# Anderson's bound from overlapping clusters, with boundary terms: 8 electrons in 7 orbitals of [H···H···SiH₃]⁻ with H1 0.78 Å from H2 and 2.75 Å from Si

The reacting complex [H···H···SiH₃]⁻, with H1 0.78 Å from H2 and 2.75 Å from Si, in a straight line. Bond lengths in Å: Si–H4, Si–H6 1.46. We keep 8 electrons in 7 atom-centred combinations of RHF/def2-SVP orbitals, and freeze the other 12. They are 1 = sp(Si→H6), 2 = s(H6), 3 = sp(Si→H4), 4 = s(H4), 5 = sp(Si), 6 = s(H1), 7 = s(H2). Only the Coulomb integrals (pp|qq) and the larger exchange integrals (pq|pq) are kept, and the mean field of the others is included in h. Off-diagonal elements of h that are smaller than 30 millihartree are dropped.

H = Σ h_pq E_pq + ½ Σ (pq|rs) (E_pq E_rs − δ_qr E_ps), where E_pq = a†_p↑ a_q↑ + a†_p↓ a_q↓. It is defined by these rounded integrals, in units of 10 millihartree, with h_pq = h_qp and (pq|rs) = (qp|rs) = (rs|pq). Any others are zero.
h11 = −196, h22 = −196, h33 = −196, h44 = −196, h55 = −202, h66 = −185, h77 = −161, h12 = −28, h13 = −4, h14 = −4, h15 = −5, h23 = −4, h25 = −5, h34 = −28, h35 = −5, h45 = −5, h56 = −10, h57 = 5, h67 = −32
(11|11) = 45, (11|22) = 38, (11|33) = 38, (11|44) = 28, (11|55) = 34, (11|66) = 18, (11|77) = 14, (22|22) = 77, (22|33) = 28, (22|44) = 21, (22|55) = 26, (22|66) = 15, (22|77) = 12, (33|33) = 45, (33|44) = 38, (33|55) = 34, (33|66) = 18, (33|77) = 14, (44|44) = 77, (44|55) = 26, (44|66) = 15, (44|77) = 12, (55|55) = 41, (55|66) = 26, (55|77) = 18, (66|66) = 80, (66|77) = 47, (77|77) = 76
(13|13) = 5, (15|15) = 4, (35|35) = 4

Proved bounds are rounded outwards, and the gaps between them come from the printed numbers. Means, estimates and other approximate numbers below are rounded one at a time, so a list of them can miss its exact total in the last digit, and one that shows as zero may just be small. The bounds and gains that are used to compare choices come from unrounded coefficients, so a proof with rounded ones can differ from them. Choices that are combined are tuned again together, so their gains do not simply add.

The aim is to bound the lowest energy E of 8 electrons from below. If H is a sum of terms H_c on small clusters, and each has the lowest level e_c, then every H_c − e_c is a sum of squares, and E ≥ Σ e_c. Let z1 = E_11 − 1 be the excess of electrons in orbital 1, S1 its spin, T12 = E_12 + E_21 a hop and P12 = (E_12² + E_21²)/2 a pair hop, and so on.

## A trial state

For an upper bound use a Gutzwiller state ψ. Start from the determinant with these molecular orbitals, given as unnormalized combinations of orbitals 1 to 7:
two electrons in each of (33, 50, 2, −1, 0, −1, 0), (2, −1, 33, 50, 0, −1, 0), (0, 0, 0, 0, 50, 6, −5) and (0, 0, 0, 0, 0, 21, 25)
Expand it in occupations of the original orbitals, and multiply each term by g_p for every doubly occupied p, with g = (1, 0.65, 1, 0.65, 0.75, 0.85, 0.75).
Summing exactly over its determinants gives ⟨z⟩ ≈ (−0.16, 0.16, −0.16, 0.16, 0.94, −0.05, 0.12) and E ≤ −968.65.

## Making H short-ranged

Choose a few clusters so that every hop and exchange integral lies in one, preferring those whose couplings are strong and share an orbital: A = {1, 2, 3}, B = {1, 2, 5}, C = {1, 3, 4}, D = {3, 4, 5} and F = {5, 6, 7}. We allow at most five clusters of three orbitals, and stop sooner if an extra one would add little in that respect.
In terms of the z, H has the constant −818.5, the linear terms −8 z1 − 17.5 z2 − 8 z3 − 17.5 z4 − 21.5 z5 − 6 z6 − 6 z7, and the repulsion ½ Σ J_pq z_p z_q, with J_pq = (pp|qq) − ½ (pq|pq) for p ≠ q and J_pp = (pp|pp). An exchange integral also contributes (pq|pq)(P_pq − 2 S_p·S_q). The repulsion reaches beyond the clusters, so split it into a part that fits inside them and a long-ranged part W(z) that is a sum of squares when the charges add up to zero. The more is kept inside, the less is lost with W. Tuned numerically for clusters that share each term equally, and rounded, the part inside is
−0.5 z1² + 24.9 z2² − 0.5 z3² + 24.9 z4² − 0.2 z5² + 24.8 z6² + 21.3 z7² + 2.2 z1 z2 − 5.3 z1 z3 − 2.2 z1 z4 − 2.5 z1 z5 − 2.2 z2 z3 − 2.9 z2 z5 + 2.2 z3 z4 − 2.5 z3 z5 − 2.9 z4 z5 − 7.4 z5 z6 − 14.7 z5 z7 + 15.5 z6 z7
Exact elimination shows that the rest, W, is nonnegative for charges that add up to zero. So W(z − m) ≥ 0 for m = (−0.2, 0.2, −0.2, 0.2, 0.9, 0, 0.1), which is near ⟨z⟩ and has the same sum as z. Dropping that square leaves W(z) − W(z − m), which has at most a constant and terms that are linear in z. Since Σ z = 1, we can also take a tuned chemical potential μ = 23.2 from every linear term and put it in the constant, which matters because the number of electrons in a cluster is not fixed. Then
H ≥ −813.201 − 2.91 z1 − 17.05 z2 − 2.91 z3 − 17.05 z4 − 6.41 z5 + 2.81 z6 + 2.77 z7 − 0.5 z1² + 24.9 z2² − 0.5 z3² + 24.9 z4² − 0.2 z5² + 24.8 z6² + 21.3 z7² + 2.2 z1 z2 − 5.3 z1 z3 − 2.2 z1 z4 − 2.5 z1 z5 − 2.2 z2 z3 − 2.9 z2 z5 + 2.2 z3 z4 − 2.5 z3 z5 − 2.9 z4 z5 − 7.4 z5 z6 − 14.7 z5 z7 + 15.5 z6 z7 − 28 T12 − 4 T13 − 10 S1·S3 + 5 P13 − 4 T14 − 5 T15 − 8 S1·S5 + 4 P15 − 4 T23 − 5 T25 − 28 T34 − 5 T35 − 8 S3·S5 + 4 P35 − 5 T45 − 10 T56 + 5 T57 − 32 T67

## Equal shares

Divide each term about equally among the clusters that contain it:
HA = −z1 − 8.5 z2 − z3 − 0.2 z1² + 12.4 z2² − 0.2 z3² + 1.1 z1 z2 − 14 T12 − 2.6 z1 z3 − 2 T13 − 5 S1·S3 + 2.5 P13 − 2.2 z2 z3 − 4 T23
HB = −z1 − 8.55 z2 − 2.1 z5 − 0.2 z1² + 12.5 z2² − 0.1 z5² + 1.1 z1 z2 − 14 T12 − 2.5 z1 z5 − 5 T15 − 8 S1·S5 + 4 P15 − 2.9 z2 z5 − 5 T25
HC = −0.91 z1 − z3 − 8.5 z4 − 0.1 z1² − 0.2 z3² + 12.4 z4² − 2.7 z1 z3 − 2 T13 − 5 S1·S3 + 2.5 P13 − 2.2 z1 z4 − 4 T14 + 1.1 z3 z4 − 14 T34
HD = −0.91 z3 − 8.55 z4 − 2.1 z5 − 0.1 z3² + 12.5 z4² − 0.1 z5² + 1.1 z3 z4 − 14 T34 − 2.5 z3 z5 − 5 T35 − 8 S3·S5 + 4 P35 − 2.9 z4 z5 − 5 T45
HF = −2.21 z5 + 2.81 z6 + 2.77 z7 + 24.8 z6² + 21.3 z7² − 7.4 z5 z6 − 10 T56 − 14.7 z5 z7 + 5 T57 + 15.5 z6 z7 − 32 T67

| cluster | lowest level, rounded down, with its three best numbers of electrons |
| --- | --- |
| A | −24.84 with 2 (singlet); −24.88 with 3 (doublet); −24.98 with 4 (singlet) |
| B | −26.21 with 2 (singlet); −26.16 with 3 (doublet); −26.19 with 4 (singlet) |
| C | −24.85 with 2 (singlet); −24.87 with 3 (doublet); −24.78 with 4 (singlet) |
| D | −26.19 with 2 (singlet); −26.13 with 3 (doublet); −26.16 with 4 (singlet) |
| F | −49.41 with 2 (singlet); −52.7 with 3 (doublet); −57.55 with 4 (singlet) |

So E ≥ −813.201 − 24.98 − 26.21 − 24.87 − 26.19 − 57.55 = −973.001.

## Where the clusters disagree

The bound can be low because we dropped a square, or because the separate ground states of the clusters fail to fit together into one state of all the electrons. To fit, they must at least agree about the orbitals that they share. We compare seven types of operator on those orbitals: charges, squared charges, products of charges, hops, spin couplings, pair hops and hops times charges, by which we mean (z_p + z_q) T_pq. Here are the means in those ground states, for up to three operators of each type, on which they differ most.

| operator | in each cluster | in ψ |
| --- | --- | --- |
| z1 | −0.15 in A, −0.30 in B, 0.03 in C | −0.16 |
| z3 | 0.99 in A, −0.18 in C, −0.30 in D | −0.16 |
| z5 | −0.80 in B, −0.80 in D, 0.91 in F | 0.94 |
| z1² | 0.42 in A, 0.50 in B, 0.06 in C | 0.41 |
| z3² | 0.99 in A, 0.44 in C, 0.50 in D | 0.41 |
| z5² | 0.81 in B, 0.81 in D, 0.92 in F | 0.94 |
| z1 z2 | −0.42 in A, −0.35 in B | −0.41 |
| T12 | 1.93 in A, 1.72 in B | 1.93 |
| S1·S2 | −0.43 in A, −0.34 in B | −0.44 |
| P12 | 0.39 in A, 0.31 in B | 0.38 |
| (z1 + z2) T12 | 0.01 in A, −0.16 in B | 0.00 |
| z1 z3 | −0.15 in A, −0.04 in C | 0.02 |
| T13 | −0.19 in A, 0.08 in C | 0.16 |
| S1·S3 | 0.00 in A, 0.05 in C | 0.00 |
| (z1 + z3) T13 | −0.09 in A, 0.17 in C | −0.03 |
| z3 z4 | −0.40 in C, −0.34 in D | −0.41 |
| T34 | 1.87 in C, 1.72 in D | 1.93 |
| S3·S4 | −0.40 in C, −0.34 in D | −0.44 |
| P34 | 0.37 in C, 0.31 in D | 0.38 |
| (z3 + z4) T34 | −0.03 in C, −0.16 in D | 0.00 |

Adding x times an operator to one cluster and taking it from another leaves the sum unchanged. To first order it raises the bound by x times the difference of the means, so it should be added where its mean is larger. But that holds only until another level of a cluster becomes its lowest, which can be almost at once, as tuning μ tends to leave two levels nearly tied. So the means are only a guide. Even operators that aren't in H can be moved.

Here is the bound when some types of operator may be moved in the best way, with μ and the split of the repulsion tuned again each time (computed, not proved). With exactly equal shares it is about −972.72, and all the types together would give about −971.08. To find which of them matter, add them one at a time, best first. Stop at four, or once all the rest would gain less than 1 millihartree or 8% of the remaining gap to the upper bound. Besides rounding, two things can make a proof fall short of these bounds: its tuning favours small coefficients, and leaves W a safety margin.

Alone: charges, −972.26; squared charges, −972.21; products of charges, −972.70; hops, −972.69; spin couplings, −972.69; pair hops, −972.72; hops times charges, −972.53. Take the squared charges.

Adding next: charges, −971.72; products of charges, −971.99; hops, −972.19; spin couplings, −971.80; pair hops, −972.20; hops times charges, −972.06. Take the charges.

Adding next: products of charges, −971.30; hops, −971.25; spin couplings, −971.17; pair hops, −971.39; hops times charges, −971.67. Take the spin couplings.

## A second bound

Tuned again for that choice, and rounded, the part inside is
6.9 z1² + 27.8 z2² + 6.9 z3² + 27.8 z4² − 9.3 z5² + 33.4 z6² + 31.4 z7² + 12.2 z1 z2 + 4.3 z1 z3 + 2.2 z1 z4 − 9.7 z1 z5 + 2.2 z2 z3 − 12.6 z2 z5 + 12.2 z3 z4 − 9.7 z3 z5 − 12.6 z4 z5 − 10.3 z5 z6 − 17.4 z5 z7 + 34.5 z6 z7
Exact elimination shows that the new W is also nonnegative for charges that add up to zero. With the same m, and μ = 38.1,
H ≥ −806.658 − 9.33 z1 − 21.5 z2 − 9.33 z3 − 21.5 z4 − 3.66 z5 − 11.38 z6 − 11.72 z7 + 6.9 z1² + 27.8 z2² + 6.9 z3² + 27.8 z4² − 9.3 z5² + 33.4 z6² + 31.4 z7² + 12.2 z1 z2 + 4.3 z1 z3 + 2.2 z1 z4 − 9.7 z1 z5 + 2.2 z2 z3 − 12.6 z2 z5 + 12.2 z3 z4 − 9.7 z3 z5 − 12.6 z4 z5 − 10.3 z5 z6 − 17.4 z5 z7 + 34.5 z6 z7 − 28 T12 − 4 T13 − 10 S1·S3 + 5 P13 − 4 T14 − 5 T15 − 8 S1·S5 + 4 P15 − 4 T23 − 5 T25 − 28 T34 − 5 T35 − 8 S3·S5 + 4 P35 − 5 T45 − 10 T56 + 5 T57 − 32 T67

Letting the squared charges, charges and spin couplings move, and rounding, gives
HA = −10.3 z1 − 18.5 z2 − 0.4 z3 − 3.8 z1² + 9.2 z2² − 0.2 z3² + 6.1 z1 z2 − 14 T12 + 17 S1·S2 + 2.1 z1 z3 − 2 T13 − 5 S1·S3 + 2.5 P13 + 2.2 z2 z3 − 4 T23
HB = 1.3 z1 − 3 z2 − 2.8 z5 + 10.9 z1² + 18.6 z2² + 0.6 z5² + 6.1 z1 z2 − 14 T12 − 17 S1·S2 − 9.7 z1 z5 − 5 T15 − 8 S1·S5 + 4 P15 − 12.6 z2 z5 − 5 T25
HC = −0.33 z1 − 10.3 z3 − 18.5 z4 − 0.2 z1² − 3.8 z3² + 9.2 z4² + 2.2 z1 z3 − 2 T13 − 5 S1·S3 + 2.5 P13 + 2.2 z1 z4 − 4 T14 + 6.1 z3 z4 − 14 T34 + 17 S3·S4
HD = 1.37 z3 − 3 z4 − 2.8 z5 + 10.9 z3² + 18.6 z4² + 0.6 z5² + 6.1 z3 z4 − 14 T34 − 17 S3·S4 − 9.7 z3 z5 − 5 T35 − 8 S3·S5 + 4 P35 − 12.6 z4 z5 − 5 T45
HF = 1.94 z5 − 11.38 z6 − 11.72 z7 − 10.5 z5² + 33.4 z6² + 31.4 z7² − 10.3 z5 z6 − 10 T56 − 17.4 z5 z7 + 5 T57 + 34.5 z6 z7 − 32 T67

| cluster | lowest level, rounded down, with its three best numbers of electrons |
| --- | --- |
| A | −36.93 with 2 (singlet); −36.96 with 3 (doublet); −36.97 with 4 (singlet) |
| B | −13.49 with 2 (singlet); −13.43 with 3 (doublet); −13.46 with 5 (doublet) |
| C | −36.98 with 2 (singlet); −36.96 with 3 (doublet); −36.92 with 4 (singlet) |
| D | −13.51 with 2 (singlet); −13.44 with 3 (doublet); −13.44 with 4 (singlet) |
| F | −63.7 with 2 (singlet); −53.43 with 3 (doublet); −63.89 with 4 (singlet) |

So E ≥ −806.658 − 36.97 − 13.49 − 36.98 − 13.51 − 63.89 = −971.498.

The lower bound is at most 2.85 below the upper bound. Evaluating each nonnegative part in ψ shows where that slack lies.

| part | slack |
| --- | --- |
| the dropped square W(z − m) | 0.68 |
| cluster A, above its lowest level | 0.60 |
| cluster B, above its lowest level | 0.44 |
| cluster C, above its lowest level | 0.60 |
| cluster D, above its lowest level | 0.45 |
| cluster F, above its lowest level | 0.08 |

## Result

So, rounding outwards, −971.50 ≤ E ≤ −968.65 is proved for this Hamiltonian. The window is 2.85 wide (about 29 millihartree). Diagonalizing in floating point gives E ≈ −968.95, which isn't part of the proof.

# The same method for 8 electrons in 7 orbitals of [H···H···SiH₃]⁻ with H1 0.82 Å from H2 and 2.16 Å from Si

The reacting complex [H···H···SiH₃]⁻, with H1 0.82 Å from H2 and 2.16 Å from Si, in a straight line. Bond lengths in Å: Si–H4, Si–H6 1.46. We keep 8 electrons in 7 atom-centred combinations of RHF/def2-SVP orbitals, and freeze the other 12. They are 1 = sp(Si→H6), 2 = s(H6), 3 = sp(Si→H4), 4 = s(H4), 5 = sp(Si), 6 = s(H1), 7 = s(H2). Only the Coulomb integrals (pp|qq) and the larger exchange integrals (pq|pq) are kept, and the mean field of the others is included in h. Off-diagonal elements of h that are smaller than 30 millihartree are dropped.

H = Σ h_pq E_pq + ½ Σ (pq|rs) (E_pq E_rs − δ_qr E_ps), where E_pq = a†_p↑ a_q↑ + a†_p↓ a_q↓. It is defined by these rounded integrals, in units of 10 millihartree, with h_pq = h_qp and (pq|rs) = (qp|rs) = (rs|pq). Any others are zero.
h11 = −203, h22 = −200, h33 = −203, h44 = −200, h55 = −212, h66 = −207, h77 = −171, h12 = −28, h13 = −4, h14 = −4, h15 = −5, h23 = −4, h25 = −6, h34 = −28, h35 = −5, h45 = −6, h56 = −17, h57 = 5, h67 = −31
(11|11) = 45, (11|22) = 38, (11|33) = 38, (11|44) = 28, (11|55) = 35, (11|66) = 22, (11|77) = 16, (22|22) = 77, (22|33) = 28, (22|44) = 21, (22|55) = 27, (22|66) = 18, (22|77) = 14, (33|33) = 45, (33|44) = 38, (33|55) = 35, (33|66) = 22, (33|77) = 16, (44|44) = 77, (44|55) = 27, (44|66) = 18, (44|77) = 14, (55|55) = 43, (55|66) = 32, (55|77) = 21, (66|66) = 82, (66|77) = 46, (77|77) = 73
(13|13) = 5, (15|15) = 4, (35|35) = 4

The aim is to bound the lowest energy E of 8 electrons from below.

## A trial state

For an upper bound use a Gutzwiller state ψ. Start from the determinant with these molecular orbitals, given as unnormalized combinations of orbitals 1 to 7:
two electrons in each of (34, 50, 2, −1, 0, −1, 1), (2, −1, 34, 50, 0, −1, 1), (0, 0, 0, 0, 50, 11, −8) and (0, 0, 0, 0, −1, 37, 50)
Expand it in occupations of the original orbitals, and multiply each term by g_p for every doubly occupied p, with g = (1, 0.65, 1, 0.65, 0.75, 0.9, 0.7).
Summing exactly over its determinants gives ⟨z⟩ ≈ (−0.13, 0.13, −0.13, 0.13, 0.82, −0.02, 0.20) and E ≤ −996.91.

## Making H short-ranged

Choose a few clusters so that every hop and exchange integral lies in one, preferring those whose couplings are strong and share an orbital: A = {1, 2, 3}, B = {1, 2, 5}, C = {1, 3, 4}, D = {3, 4, 5} and F = {5, 6, 7}. We allow at most five clusters of three orbitals, and stop sooner if an extra one would add little in that respect.
In terms of the z, H has the constant −848.5, the linear terms −8 z1 − 15.5 z2 − 8 z3 − 15.5 z4 − 17.5 z5 − 8 z6 − 7.5 z7, and the repulsion ½ Σ J_pq z_p z_q, with J_pq = (pp|qq) − ½ (pq|pq) for p ≠ q and J_pp = (pp|pp). An exchange integral also contributes (pq|pq)(P_pq − 2 S_p·S_q). The repulsion reaches beyond the clusters, so split it into a part that fits inside them and a long-ranged part W(z) that is a sum of squares when the charges add up to zero. Tuned numerically for clusters that share each term equally, and rounded, the part inside is
−z1² + 21.6 z2² − z3² + 21.6 z4² + 0.7 z5² + 34.9 z6² + 30.6 z7² − 1.3 z1 z2 − 2.1 z1 z3 − 0.5 z1 z4 − 6.3 z1 z5 − 0.5 z2 z3 − 7 z2 z5 − 1.3 z3 z4 − 6.3 z3 z5 − 7 z4 z5 + 5.7 z5 z6 − 2.7 z5 z7 + 35.2 z6 z7
Exact elimination shows that the rest, W, is nonnegative for charges that add up to zero. So W(z − m) ≥ 0 for m = (−0.1, 0.1, −0.1, 0.1, 0.8, 0, 0.2), which is near ⟨z⟩ and has the same sum as z. Dropping that square leaves W(z) − W(z − m), which has at most a constant and terms that are linear in z. Since Σ z = 1, we can also take a tuned chemical potential μ = 27.9 from every linear term and put it in the constant, which matters because the number of electrons in a cluster is not fixed. Then
H ≥ −837.05 − 2.94 z1 − 14.7 z2 − 2.94 z3 − 14.7 z4 − 8.44 z5 − 13.5 z6 − 14.48 z7 − z1² + 21.6 z2² − z3² + 21.6 z4² + 0.7 z5² + 34.9 z6² + 30.6 z7² − 1.3 z1 z2 − 2.1 z1 z3 − 0.5 z1 z4 − 6.3 z1 z5 − 0.5 z2 z3 − 7 z2 z5 − 1.3 z3 z4 − 6.3 z3 z5 − 7 z4 z5 + 5.7 z5 z6 − 2.7 z5 z7 + 35.2 z6 z7 − 28 T12 − 4 T13 − 10 S1·S3 + 5 P13 − 4 T14 − 5 T15 − 8 S1·S5 + 4 P15 − 4 T23 − 6 T25 − 28 T34 − 5 T35 − 8 S3·S5 + 4 P35 − 6 T45 − 17 T56 + 5 T57 − 31 T67

## Equal shares

Divide each term about equally among the clusters that contain it:
HA = −z1 − 7.3 z2 − z3 − 0.3 z1² + 10.8 z2² − 0.3 z3² − 0.7 z1 z2 − 14 T12 − 1.1 z1 z3 − 2 T13 − 5 S1·S3 + 2.5 P13 − 0.5 z2 z3 − 4 T23
HB = −z1 − 7.4 z2 − 2.8 z5 − 0.3 z1² + 10.8 z2² + 0.2 z5² − 0.6 z1 z2 − 14 T12 − 6.3 z1 z5 − 5 T15 − 8 S1·S5 + 4 P15 − 7 z2 z5 − 6 T25
HC = −0.94 z1 − z3 − 7.3 z4 − 0.4 z1² − 0.3 z3² + 10.8 z4² − z1 z3 − 2 T13 − 5 S1·S3 + 2.5 P13 − 0.5 z1 z4 − 4 T14 − 0.7 z3 z4 − 14 T34
HD = −0.94 z3 − 7.4 z4 − 2.8 z5 − 0.4 z3² + 10.8 z4² + 0.2 z5² − 0.6 z3 z4 − 14 T34 − 6.3 z3 z5 − 5 T35 − 8 S3·S5 + 4 P35 − 7 z4 z5 − 6 T45
HF = −2.84 z5 − 13.5 z6 − 14.48 z7 + 0.3 z5² + 34.9 z6² + 30.6 z7² + 5.7 z5 z6 − 17 T56 − 2.7 z5 z7 + 5 T57 + 35.2 z6 z7 − 31 T67

| cluster | lowest level, rounded down, with its three best numbers of electrons |
| --- | --- |
| A | −24.79 with 2 (singlet); −24.84 with 3 (doublet); −24.86 with 4 (singlet) |
| B | −26.36 with 2 (singlet); −26.34 with 3 (doublet); −26.37 with 4 (singlet) |
| C | −24.92 with 2 (singlet); −24.85 with 3 (doublet); −24.92 with 4 (singlet) |
| D | −26.43 with 2 (singlet); −26.39 with 3 (doublet); −26.42 with 4 (singlet) |
| F | −48.51 with 2 (singlet); −55.98 with 3 (doublet); −62.59 with 4 (singlet) |

So E ≥ −837.05 − 24.86 − 26.37 − 24.92 − 26.43 − 62.59 = −1002.22.

## Where the clusters disagree

The bound can be low because we dropped a square, or because the separate ground states of the clusters fail to fit together into one state of all the electrons. Here are the means in those ground states, for up to three operators of each type, on which they differ most.

| operator | in each cluster | in ψ |
| --- | --- | --- |
| z1 | −0.11 in A, −0.17 in B, −0.90 in C | −0.13 |
| z3 | 0.99 in A, −0.24 in C, −0.32 in D | −0.13 |
| z5 | 0.99 in B, −0.75 in D, 0.80 in F | 0.82 |
| z1² | 0.42 in A, 0.43 in B, 0.90 in C | 0.41 |
| z3² | 0.99 in A, 0.46 in C, 0.51 in D | 0.41 |
| z5² | 1.00 in B, 0.76 in D, 0.81 in F | 0.83 |
| z1 z3 | −0.12 in A, 0.16 in C | 0.02 |
| T13 | −0.21 in A, 0.55 in C | 0.15 |
| P13 | −0.04 in A, 0.02 in C | 0.00 |
| (z1 + z3) T13 | −0.10 in A, −0.38 in C | −0.02 |
| z3 z4 | −0.39 in C, −0.32 in D | −0.40 |
| T34 | 1.83 in C, 1.67 in D | 1.93 |
| S3·S4 | −0.38 in C, −0.32 in D | −0.44 |
| P34 | 0.35 in C, 0.30 in D | 0.38 |
| (z3 + z4) T34 | −0.09 in C, −0.21 in D | 0.00 |

Here is the bound when some types of operator may be moved in the best way, with μ and the split of the repulsion tuned again each time (computed, not proved). With exactly equal shares it is about −1001.96, and all the types together would give about −1000.47.

Alone: charges, −1001.39; squared charges, −1001.57; products of charges, −1001.94; hops, −1001.93; spin couplings, −1001.93; pair hops, −1001.95; hops times charges, −1001.94. Take the charges.

Adding next: squared charges, −1000.71; products of charges, −1001.39; hops, −1001.36; spin couplings, −1001.33; pair hops, −1001.38; hops times charges, −1001.22. Take the squared charges.

## A second bound

Tuned again for that choice, and rounded, the part inside is
4.1 z1² + 27.9 z2² + 4.1 z3² + 27.9 z4² − 9.6 z5² + 30.1 z6² + 24 z7² + 9.8 z1 z2 − 1.3 z1 z3 − 0.2 z1 z4 − 8.7 z1 z5 − 0.2 z2 z3 − 10.8 z2 z5 + 9.8 z3 z4 − 8.7 z3 z5 − 10.8 z4 z5 − 9.9 z5 z6 − 21.3 z5 z7 + 24 z6 z7
Exact elimination shows that the new W is also nonnegative for charges that add up to zero. With the same m, and μ = 40.1,
H ≥ −834.898 − 13.26 z1 − 23.98 z2 − 13.26 z3 − 23.98 z4 − 0.16 z5 − 10.98 z6 − 9.16 z7 + 4.1 z1² + 27.9 z2² + 4.1 z3² + 27.9 z4² − 9.6 z5² + 30.1 z6² + 24 z7² + 9.8 z1 z2 − 1.3 z1 z3 − 0.2 z1 z4 − 8.7 z1 z5 − 0.2 z2 z3 − 10.8 z2 z5 + 9.8 z3 z4 − 8.7 z3 z5 − 10.8 z4 z5 − 9.9 z5 z6 − 21.3 z5 z7 + 24 z6 z7 − 28 T12 − 4 T13 − 10 S1·S3 + 5 P13 − 4 T14 − 5 T15 − 8 S1·S5 + 4 P15 − 4 T23 − 6 T25 − 28 T34 − 5 T35 − 8 S3·S5 + 4 P35 − 6 T45 − 17 T56 + 5 T57 − 31 T67

Letting the charges and squared charges move, and rounding, gives
HA = −7.4 z1 − 14.2 z2 − 0.6 z3 + 2.6 z1² + 13.9 z2² − 0.4 z3² + 4.9 z1 z2 − 14 T12 − 0.7 z1 z3 − 2 T13 − 5 S1·S3 + 2.5 P13 − 0.2 z2 z3 − 4 T23
HB = −5.3 z1 − 9.78 z2 − 2 z5 + 1.9 z1² + 14 z2² + 0.2 z5² + 4.9 z1 z2 − 14 T12 − 8.7 z1 z5 − 5 T15 − 8 S1·S5 + 4 P15 − 10.8 z2 z5 − 6 T25
HC = −0.56 z1 − 7.4 z3 − 14.2 z4 − 0.4 z1² + 2.6 z3² + 13.9 z4² − 0.6 z1 z3 − 2 T13 − 5 S1·S3 + 2.5 P13 − 0.2 z1 z4 − 4 T14 + 4.9 z3 z4 − 14 T34
HD = −5.26 z3 − 9.78 z4 − 2 z5 + 1.9 z3² + 14 z4² + 0.2 z5² + 4.9 z3 z4 − 14 T34 − 8.7 z3 z5 − 5 T35 − 8 S3·S5 + 4 P35 − 10.8 z4 z5 − 6 T45
HF = 3.84 z5 − 10.98 z6 − 9.16 z7 − 10 z5² + 30.1 z6² + 24 z7² − 9.9 z5 z6 − 17 T56 − 21.3 z5 z7 + 5 T57 + 24 z6 z7 − 31 T67

| cluster | lowest level, rounded down, with its three best numbers of electrons |
| --- | --- |
| A | −24.52 with 2 (singlet); −24.49 with 3 (doublet); −24.54 with 4 (singlet) |
| B | −25.45 with 3 (doublet); −25.5 with 4 (singlet); −25.49 with 5 (doublet) |
| C | −24.54 with 2 (singlet); −24.5 with 3 (doublet); −24.51 with 4 (singlet) |
| D | −25.46 with 3 (doublet); −25.51 with 4 (singlet); −25.46 with 5 (doublet) |
| F | −66.07 with 2 (singlet); −56.22 with 3 (doublet); −65.92 with 4 (singlet) |

So E ≥ −834.898 − 24.54 − 25.5 − 24.54 − 25.51 − 66.07 = −1001.058.

The lower bound is at most 4.15 below the upper bound.

| part | slack |
| --- | --- |
| the dropped square W(z − m) | 1.18 |
| cluster A, above its lowest level | 0.89 |
| cluster B, above its lowest level | 0.47 |
| cluster C, above its lowest level | 0.89 |
| cluster D, above its lowest level | 0.47 |
| cluster F, above its lowest level | 0.24 |
| rounding of the total and of the rows above | 0.01 |

## Result

So, rounding outwards, −1001.06 ≤ E ≤ −996.91 is proved for this Hamiltonian. The window is 4.15 wide (about 42 millihartree). Diagonalizing in floating point gives E ≈ −997.21, which isn't part of the proof.

# The same method for 8 electrons in 7 orbitals of [H···H···SiH₃]⁻ with H1 1.17 Å from H2 and 1.58 Å from Si

The reacting complex [H···H···SiH₃]⁻, with H1 1.17 Å from H2 and 1.58 Å from Si, in a straight line. Bond lengths in Å: Si–H4, Si–H6 1.46. We keep 8 electrons in 7 atom-centred combinations of RHF/def2-SVP orbitals, and freeze the other 12. They are 1 = sp(Si→H6), 2 = s(H6), 3 = sp(Si→H4), 4 = s(H4), 5 = s(H1), 6 = sp(Si→H1), 7 = s(H2). Only the Coulomb integrals (pp|qq) and the larger exchange integrals (pq|pq) are kept, and the mean field of the others is included in h. Off-diagonal elements of h that are smaller than 30 millihartree are dropped.

H = Σ h_pq E_pq + ½ Σ (pq|rs) (E_pq E_rs − δ_qr E_ps), where E_pq = a†_p↑ a_q↑ + a†_p↓ a_q↓. It is defined by these rounded integrals, in units of 10 millihartree, with h_pq = h_qp and (pq|rs) = (qp|rs) = (rs|pq). Any others are zero.
h11 = −209, h22 = −204, h33 = −209, h44 = −204, h55 = −229, h66 = −221, h77 = −171, h12 = −28, h13 = −4, h14 = −4, h16 = −4, h23 = −4, h26 = −6, h34 = −28, h36 = −4, h46 = −6, h56 = −28, h57 = −19, h67 = 4
(11|11) = 45, (11|22) = 38, (11|33) = 38, (11|44) = 29, (11|55) = 27, (11|66) = 37, (11|77) = 17, (22|22) = 77, (22|33) = 29, (22|44) = 21, (22|55) = 21, (22|66) = 28, (22|77) = 14, (33|33) = 45, (33|44) = 38, (33|55) = 27, (33|66) = 37, (33|77) = 17, (44|44) = 77, (44|55) = 21, (44|66) = 28, (44|77) = 14, (55|55) = 83, (55|66) = 39, (55|77) = 38, (66|66) = 47, (66|77) = 21, (77|77) = 59
(13|13) = 5, (16|16) = 4, (36|36) = 4

The aim is to bound the lowest energy E of 8 electrons from below.

## A trial state

For an upper bound use a Gutzwiller state ψ. Start from the determinant with these molecular orbitals, given as unnormalized combinations of orbitals 1 to 7:
two electrons in each of (34, 50, 2, −1, −3, 1, 1), (2, −1, 34, 50, −3, 1, 1), (0, 1, 0, 1, 34, 50, −3) and (0, 0, 0, 0, 8, −4, 25)
Expand it in occupations of the original orbitals, and multiply each term by g_p for every doubly occupied p, with g = (1, 0.7, 1, 0.7, 0.85, 0.8, 0.7).
Summing exactly over its determinants gives ⟨z⟩ ≈ (−0.17, 0.17, −0.17, 0.17, −0.05, 0.38, 0.68) and E ≤ −1021.40.

## Making H short-ranged

Choose a few clusters so that every hop and exchange integral lies in one, preferring those whose couplings are strong and share an orbital: A = {1, 2, 3}, B = {1, 2, 6}, C = {1, 3, 4}, D = {3, 4, 6} and F = {5, 6, 7}. We allow at most five clusters of three orbitals, and stop sooner if an extra one would add little in that respect.
In terms of the z, H has the constant −874.5, the linear terms −5 z1 − 14.5 z2 − 5 z3 − 14.5 z4 − 14.5 z5 − 11.5 z6 − 20.5 z7, and the repulsion ½ Σ J_pq z_p z_q, with J_pq = (pp|qq) − ½ (pq|pq) for p ≠ q and J_pp = (pp|pp). An exchange integral also contributes (pq|pq)(P_pq − 2 S_p·S_q). The repulsion reaches beyond the clusters, so split it into a part that fits inside them and a long-ranged part W(z) that is a sum of squares when the charges add up to zero. Tuned numerically for clusters that share each term equally, and rounded, the part inside is
−1.3 z1² + 18.7 z2² − 1.2 z3² + 18.6 z4² + 35.2 z5² + 0.6 z6² + 29.4 z7² − 4.5 z1 z2 − 0.6 z1 z3 + z1 z4 − 8.6 z1 z6 + z2 z3 − 9.5 z2 z6 − 4.5 z3 z4 − 8.6 z3 z6 − 9.5 z4 z6 + 10 z5 z6 + 34.6 z5 z7 + 1.1 z6 z7
Exact elimination shows that the rest, W, is nonnegative for charges that add up to zero. So W(z − m) ≥ 0 for m = (−0.2, 0.2, −0.2, 0.2, −0.1, 0.4, 0.7), which is near ⟨z⟩ and has the same sum as z. Dropping that square leaves W(z) − W(z − m), which has at most a constant and terms that are linear in z. Since Σ z = 1, we can also take a tuned chemical potential μ = 22.3 from every linear term and put it in the constant, which matters because the number of electrons in a cluster is not fixed. Then
H ≥ −858.706 − 3.3 z1 − 16.08 z2 − 3.26 z3 − 16.04 z4 − 26.48 z5 − 6.89 z6 − 36.24 z7 − 1.3 z1² + 18.7 z2² − 1.2 z3² + 18.6 z4² + 35.2 z5² + 0.6 z6² + 29.4 z7² − 4.5 z1 z2 − 0.6 z1 z3 + z1 z4 − 8.6 z1 z6 + z2 z3 − 9.5 z2 z6 − 4.5 z3 z4 − 8.6 z3 z6 − 9.5 z4 z6 + 10 z5 z6 + 34.6 z5 z7 + 1.1 z6 z7 − 28 T12 − 4 T13 − 10 S1·S3 + 5 P13 − 4 T14 − 4 T16 − 8 S1·S6 + 4 P16 − 4 T23 − 6 T26 − 28 T34 − 4 T36 − 8 S3·S6 + 4 P36 − 6 T46 − 28 T56 − 19 T57 + 4 T67

## Equal shares

Divide each term about equally among the clusters that contain it:
HA = −1.1 z1 − 8 z2 − 1.1 z3 − 0.4 z1² + 9.3 z2² − 0.4 z3² − 2.3 z1 z2 − 14 T12 − 0.3 z1 z3 − 2 T13 − 5 S1·S3 + 2.5 P13 + z2 z3 − 4 T23
HB = −1.1 z1 − 8.08 z2 − 2.3 z6 − 0.4 z1² + 9.4 z2² + 0.2 z6² − 2.2 z1 z2 − 14 T12 − 8.6 z1 z6 − 4 T16 − 8 S1·S6 + 4 P16 − 9.5 z2 z6 − 6 T26
HC = −1.1 z1 − 1.1 z3 − 8 z4 − 0.5 z1² − 0.4 z3² + 9.3 z4² − 0.3 z1 z3 − 2 T13 − 5 S1·S3 + 2.5 P13 + z1 z4 − 4 T14 − 2.3 z3 z4 − 14 T34
HD = −1.06 z3 − 8.04 z4 − 2.3 z6 − 0.4 z3² + 9.3 z4² + 0.2 z6² − 2.2 z3 z4 − 14 T34 − 8.6 z3 z6 − 4 T36 − 8 S3·S6 + 4 P36 − 9.5 z4 z6 − 6 T46
HF = −26.48 z5 − 2.29 z6 − 36.24 z7 + 35.2 z5² + 0.2 z6² + 29.4 z7² + 10 z5 z6 − 28 T56 + 34.6 z5 z7 − 19 T57 + 1.1 z6 z7 + 4 T67

| cluster | lowest level, rounded down, with its three best numbers of electrons |
| --- | --- |
| A | −25.05 with 2 (singlet); −25.07 with 3 (doublet); −25.08 with 4 (singlet) |
| B | −25.99 with 2 (singlet); −25.96 with 3 (doublet); −25.99 with 4 (singlet) |
| C | −25.14 with 2 (singlet); −25.08 with 3 (doublet); −25.18 with 4 (singlet) |
| D | −26.04 with 2 (singlet); −26.01 with 3 (doublet); −26.03 with 4 (singlet) |
| F | −31.85 with 2 (singlet); −57.73 with 3 (doublet); −67.54 with 4 (singlet) |

So E ≥ −858.706 − 25.08 − 25.99 − 25.18 − 26.04 − 67.54 = −1028.536.

## Where the clusters disagree

The bound can be low because we dropped a square, or because the separate ground states of the clusters fail to fit together into one state of all the electrons. Here are the means in those ground states, for up to three operators of each type, on which they differ most.

| operator | in each cluster | in ψ |
| --- | --- | --- |
| z1 | −0.11 in A, −0.17 in B, 0.98 in C | −0.17 |
| z3 | 0.98 in A, −0.11 in C, −0.31 in D | −0.17 |
| z6 | 0.99 in B, −0.78 in D, 0.34 in F | 0.38 |
| z1² | 0.41 in A, 0.42 in B, 0.99 in C | 0.43 |
| z3² | 0.99 in A, 0.41 in C, 0.50 in D | 0.43 |
| z6² | 1.00 in B, 0.78 in D, 0.49 in F | 0.51 |
| z3 z4 | −0.41 in C, −0.34 in D | −0.43 |
| T34 | 1.93 in C, 1.70 in D | 1.93 |
| S3·S4 | −0.43 in C, −0.33 in D | −0.42 |
| P34 | 0.39 in C, 0.31 in D | 0.39 |
| (z3 + z4) T34 | 0.01 in C, −0.19 in D | 0.00 |

Here is the bound when some types of operator may be moved in the best way, with μ and the split of the repulsion tuned again each time (computed, not proved). With exactly equal shares it is about −1028.22, and all the types together would give about −1026.47.

Alone: charges, −1027.07; squared charges, −1027.92; products of charges, −1028.22; hops, −1028.21; spin couplings, −1028.22; pair hops, −1028.22; hops times charges, −1028.19. Take the charges.

Adding next: squared charges, −1026.50; products of charges, −1027.07; hops, −1027.06; spin couplings, −1027.07; pair hops, −1027.07; hops times charges, −1027.04. Take the squared charges.

## A second bound

Tuned again for that choice, and rounded, the part inside is
3.2 z1² + 27.9 z2² + 3.2 z3² + 27.9 z4² + 29.7 z5² − 6.6 z6² + 18.1 z7² + 9 z1 z2 − 3.1 z1 z3 − 8.7 z1 z6 − 10.4 z2 z6 + 9 z3 z4 − 8.7 z3 z6 − 10.4 z4 z6 − 2.6 z5 z6 + 17.7 z5 z7 − 18.6 z6 z7
Exact elimination shows that the new W is also nonnegative for charges that add up to zero. With the same m, and μ = 30.9,
H ≥ −860.811 − 13.06 z1 − 25.5 z2 − 13.06 z3 − 25.5 z4 − 19.31 z5 + 3.12 z6 − 22.83 z7 + 3.2 z1² + 27.9 z2² + 3.2 z3² + 27.9 z4² + 29.7 z5² − 6.6 z6² + 18.1 z7² + 9 z1 z2 − 3.1 z1 z3 − 8.7 z1 z6 − 10.4 z2 z6 + 9 z3 z4 − 8.7 z3 z6 − 10.4 z4 z6 − 2.6 z5 z6 + 17.7 z5 z7 − 18.6 z6 z7 − 28 T12 − 4 T13 − 10 S1·S3 + 5 P13 − 4 T14 − 4 T16 − 8 S1·S6 + 4 P16 − 4 T23 − 6 T26 − 28 T34 − 4 T36 − 8 S3·S6 + 4 P36 − 6 T46 − 28 T56 − 19 T57 + 4 T67

Letting the charges and squared charges move, and rounding, gives
HA = −7.5 z1 − 14.2 z2 − 0.8 z3 + 1.4 z1² + 14.3 z2² − 0.3 z3² + 4.5 z1 z2 − 14 T12 − 1.6 z1 z3 − 2 T13 − 5 S1·S3 + 2.5 P13 − 4 T23
HB = −4.8 z1 − 11.3 z2 − 1.5 z6 + 2.1 z1² + 13.6 z2² + 4.5 z1 z2 − 14 T12 − 8.7 z1 z6 − 4 T16 − 8 S1·S6 + 4 P16 − 10.4 z2 z6 − 6 T26
HC = −0.76 z1 − 7.5 z3 − 14.2 z4 − 0.3 z1² + 1.4 z3² + 14.3 z4² − 1.5 z1 z3 − 2 T13 − 5 S1·S3 + 2.5 P13 − 4 T14 + 4.5 z3 z4 − 14 T34
HD = −4.76 z3 − 11.3 z4 − 1.5 z6 + 2.1 z3² + 13.6 z4² + 4.5 z3 z4 − 14 T34 − 8.7 z3 z6 − 4 T36 − 8 S3·S6 + 4 P36 − 10.4 z4 z6 − 6 T46
HF = −19.31 z5 + 6.12 z6 − 22.83 z7 + 29.7 z5² − 6.6 z6² + 18.1 z7² − 2.6 z5 z6 − 28 T56 + 17.7 z5 z7 − 19 T57 − 18.6 z6 z7 + 4 T67

| cluster | lowest level, rounded down, with its three best numbers of electrons |
| --- | --- |
| A | −24.62 with 2 (singlet); −24.63 with 3 (doublet); −24.68 with 4 (singlet) |
| B | −25.5 with 2 (singlet); −25.46 with 3 (doublet); −25.47 with 5 (doublet) |
| C | −24.64 with 2 (singlet); −24.63 with 3 (doublet); −24.65 with 4 (singlet) |
| D | −25.51 with 2 (singlet); −25.47 with 3 (doublet); −25.45 with 5 (doublet) |
| F | −49.92 with 2 (singlet); −57.14 with 3 (doublet); −65.71 with 4 (singlet) |

So E ≥ −860.811 − 24.68 − 25.5 − 24.65 − 25.51 − 65.71 = −1026.861.

The lower bound is at most 5.47 below the upper bound.

| part | slack |
| --- | --- |
| the dropped square W(z − m) | 1.46 |
| cluster A, above its lowest level | 1.04 |
| cluster B, above its lowest level | 0.80 |
| cluster C, above its lowest level | 1.01 |
| cluster D, above its lowest level | 0.80 |
| cluster F, above its lowest level | 0.35 |
| rounding of the total and of the rows above | 0.01 |

## Result

So, rounding outwards, −1026.87 ≤ E ≤ −1021.40 is proved for this Hamiltonian. The window is 5.47 wide (about 55 millihartree). Diagonalizing in floating point gives E ≈ −1021.72, which isn't part of the proof.